He₂³⁺ at a bond length of 6, lowest πg state: from a local energy fitted at a few configurations to a proof

An electron moves around two fixed nuclei on the z axis: A, of charge 2, at z = −3, and B, of charge 2, at z = 3. Its distances are a from A and b from B. E is the lowest level with angular momentum 1 about the z axis that is odd in z. In atomic units, without the constant Coulomb energy between A and B,
  H = −∇²/2 + V, with V = −2/a − 2/b.
A large variational calculation gives E ≈ −0.803101 (computed), and the continuum for this symmetry starts at 0. The task is to prove a lower bound without a basis set.

Use the prolate spheroidal coordinates λ = (a + b)/6 and μ = (a − b)/6, and let p = λ² − μ², so that λ ≥ 1, −1 ≤ μ ≤ 1 and V = −4λ/(3p). The lowest state is unique and has no nodes beyond those that its symmetry forces, so it is χ times a function of λ and μ that is even in μ, where χ = (x + iy)z. As ∇²χ = 0, ∇²(χf) = χΔf, where Δf = ∇²f + 2∇χ·∇f/χ. Then
  |∇λ|² = (λ² − 1)/(9p), |∇μ|² = (1 − μ²)/(9p), ∇λ·∇μ = 0, Δλ = 2λ/(3p) − 2/(9λp), Δμ = 2/(9μp) − 2μ/(3p).

The local energy of φ = χ exp(−S) is
  W = Hφ/φ = V + ΔS/2 − |∇S|²/2.
For any state ψ of this form, integration by parts gives ⟨ψ|H − W|ψ⟩ = ∫|∇ψ − ψ∇φ/φ|²/2 ≥ 0, so E ≥ inf W (Barta's inequality). Here S must be finite inside the region. It may have cusps, but no kink across a surface, which would add a delta function to W. It is easy to choose the coefficients that maximize the lowest W on a sample of configurations, but that proves nothing, since the optimum tends to push W down wherever it is not sampled. So minimize W numerically to find a counterexample, a simple configuration where W is lower, add it to the sample, and optimize again. The coefficients are rounded one at a time, optimizing the rest again. Rounding can lower W a little. The final bound is a round number just below inf W, and its gap to E comes from the printed numbers. Where W can diverge, the constraint is that its leading coefficient is not negative. Limits are for ε → 0⁺.

Take S = αλ + βμ² + γ ln(λ), for which
  W = −γ(λ² − 1)/(18λ²p) − γ/(9λ²p) − α/(9λp) + β(1 − μ²)/(9p) + (2β + 3γ)/(9p) + (α − 4)λ/(3p) − 2βμ²/(3p) − 2β²μ²(1 − μ²)/(9p) − (γ/λ + α)²(λ² − 1)/(18p).
The last two terms of S were picked by scanning about 7 simple ones, with constants sized from the variational wave function. That scan already optimized S over all configurations, and proved E ≥ −0.8144 with
  S = 3.6λ − μ² + 0.58 ln(λ).
Here the coefficients are found again from a sample, and the known optimum's gap to E sets how finely to round, and when to stop.

Begin with a sample of typical configurations, drawn at random from the variational wave function and moved to the nearest points of a coarse grid:
  λ = 1.25, μ = 1 (on the axis, 0.75 from B): W ≈ −2.963 + 0.58272α − 0.79012β + 0.43062γ − (0.2357α + 0.18856γ)²
  λ = 1.1, μ = 0.5 (1.8 from B): W ≈ −1.5278 + 0.27673α + 0.14468β + 0.24153γ − (0.11024α + 0.10022γ)² − (0.20833β)²
  λ = 2, μ = 0.5 (4.5 from B): W = −2α²/45 − 2αγ/45 − β²/90 − γ²/90 + 22α/135 + β/27 + 19γ/270 − 32/45
  λ = 2, μ = 0 (in the midplane): W = −α²/24 − αγ/24 − γ²/96 + 11α/72 + β/12 + 19γ/288 − 2/3

Round 1. The best coefficients for the sample are about γ = 7.1, β = −1.258 and α = −1.126, and the lowest W in it is then −0.7203. That is above the computed E, so W must be lower somewhere else.
A counterexample is λ = 1.4, μ = 0 (in the midplane), where
  W ≈ −0.95238 + 0.1976α + 0.17007β + 0.12726γ − (0.16496α + 0.11783γ)².
With these coefficients that is −0.909. Add it to the sample.

Round 2. The best coefficients for the sample are about γ = 1.12, β = −0.98 and α = 3.159, and the lowest W in it is then −0.7792. That is above the computed E, so W must be lower somewhere else.
A counterexample is λ = 1.3, μ = 0.8 (1.5 from B), where
  W ≈ −1.6508 + 0.3313α − 0.15661β + 0.23324γ − (0.19107α + 0.14698γ)² − (0.22082β)².
With these coefficients that is −0.8265. Add it to the sample.

Round 3. The best coefficients for the sample are about γ = −0.28, β = −0.912 and α = 4.117, and the lowest W in it is then −0.8059.
A counterexample is λ = 1, μ = 1 − ε (at B), where
  εW → α/9 − 2β/9 + γ/9 − 2/3.
With these coefficients that is −0.038, so W → −∞. Add it to the sample.

Round 4. The best coefficients for the sample are about γ = 0.15, β = −1 and α = 3.854, and the lowest W in it is then −0.8067.
A counterexample is λ = 1, μ = 0.97 (between A and B, 0.090 from B), where
  W ≈ −22.56 + 3.76α − 6.742β + 3.76γ − (0.4573β)².
With these coefficients that is −0.972. Add it to the sample.

Round 5. The best coefficients for the sample are about γ = 0.22, β = −1.01 and α = 3.812, and the lowest W in it is then −0.8068.
A counterexample is λ = 1, μ = 0.9 (between A and B, 0.30 from B), where
  W = −9β²/50 + 200α/171 − 89β/57 + 200γ/171 − 400/57.
With these coefficients that is −0.908. Add it to the sample.

Round 6. The best coefficients for the sample are about γ = 0.36, β = −1.042 and α = 3.726, and the lowest W in it is then −0.8073.
A counterexample is λ = 1, μ = 0.8 (between A and B, 0.60 from B), where
  W = −32β²/225 + 50α/81 − 37β/81 + 50γ/81 − 100/27.
With these coefficients that is −0.8599. Add it to the sample.

Round 7. The best coefficients for the sample are about γ = 0.55, β = −1.08 and α = 3.61, and the lowest W in it is then −0.8084.
A counterexample is λ = 1, μ = 0.7 (between A and B, 0.90 from B), where
  W = −49β²/450 + 200α/459 − 43β/459 + 200γ/459 − 400/153.
With these coefficients that is −0.8276. Add it to the sample.

Round 8. The best coefficients for the sample are about γ = 0.68, β = −1.107 and α = 3.533, and the lowest W in it is then −0.8088.
A counterexample is λ = 1.4, μ = 0.7 (2.1 from B), where
  W ≈ −1.2698 + 0.26347α − 0.032502β + 0.16968γ − (0.19048α + 0.13605γ)² − (0.19437β)².
With these coefficients that is −0.8199. Add it to the sample.

Round 9. The best coefficients for the sample are about γ = 0.49, β = −0.98 and α = 3.692, and the lowest W in it is then −0.8112.
A counterexample is λ = 2, μ = 0.8 (3.6 from B), where
  W ≈ −0.79365 + 0.18188α − 0.048942β + 0.078538γ − (0.22272α + 0.11136γ)² − (0.12344β)².
With these coefficients that is −0.8192. Add it to the sample.

Round 10. The best coefficients for the sample are about γ = 0.55, β = −1 and α = 3.625, and the lowest W in it is then −0.8124.
A counterexample is λ = 1, μ = 0.76 (between A and B, 0.72 from B), where
  W = −722β²/5625 + 625α/1188 − 163β/594 + 625γ/1188 − 625/198.
With these coefficients that is −0.8141. Add it to the sample.

Round 11. The best coefficients for the sample are about γ = 0.56, β = −0.995 and α = 3.62, and the lowest W in it is then −0.8124.
A counterexample is λ = 1.6, μ = 0.8 (2.4 from B), where
  W ≈ −1.1111 + 0.24161α − 0.085648β + 0.13337γ − (0.21246α + 0.13279γ)² − (0.1633β)².
With these coefficients that is −0.8144. Add it to the sample.

Round 12. The best coefficients for the sample are about γ = 0.59, β = −1 and α = 3.587, and the lowest W in it is then −0.8131.
No configuration is much lower now. With S = 3.587λ − μ² + 0.59 ln(λ), the inequality W ≥ −0.8144, with its denominators cleared, was verified rigorously for all configurations by Bernstein subdivision. That proves E ≥ −0.8144, which leaves a gap of 0.011 to the computed E. This bound is the same as the one that the scan had already proved. Without rounding, the lowest W in the sample could reach −0.8130 (computed). So no coefficients can give more than about that, and the rest of the gap needs more terms.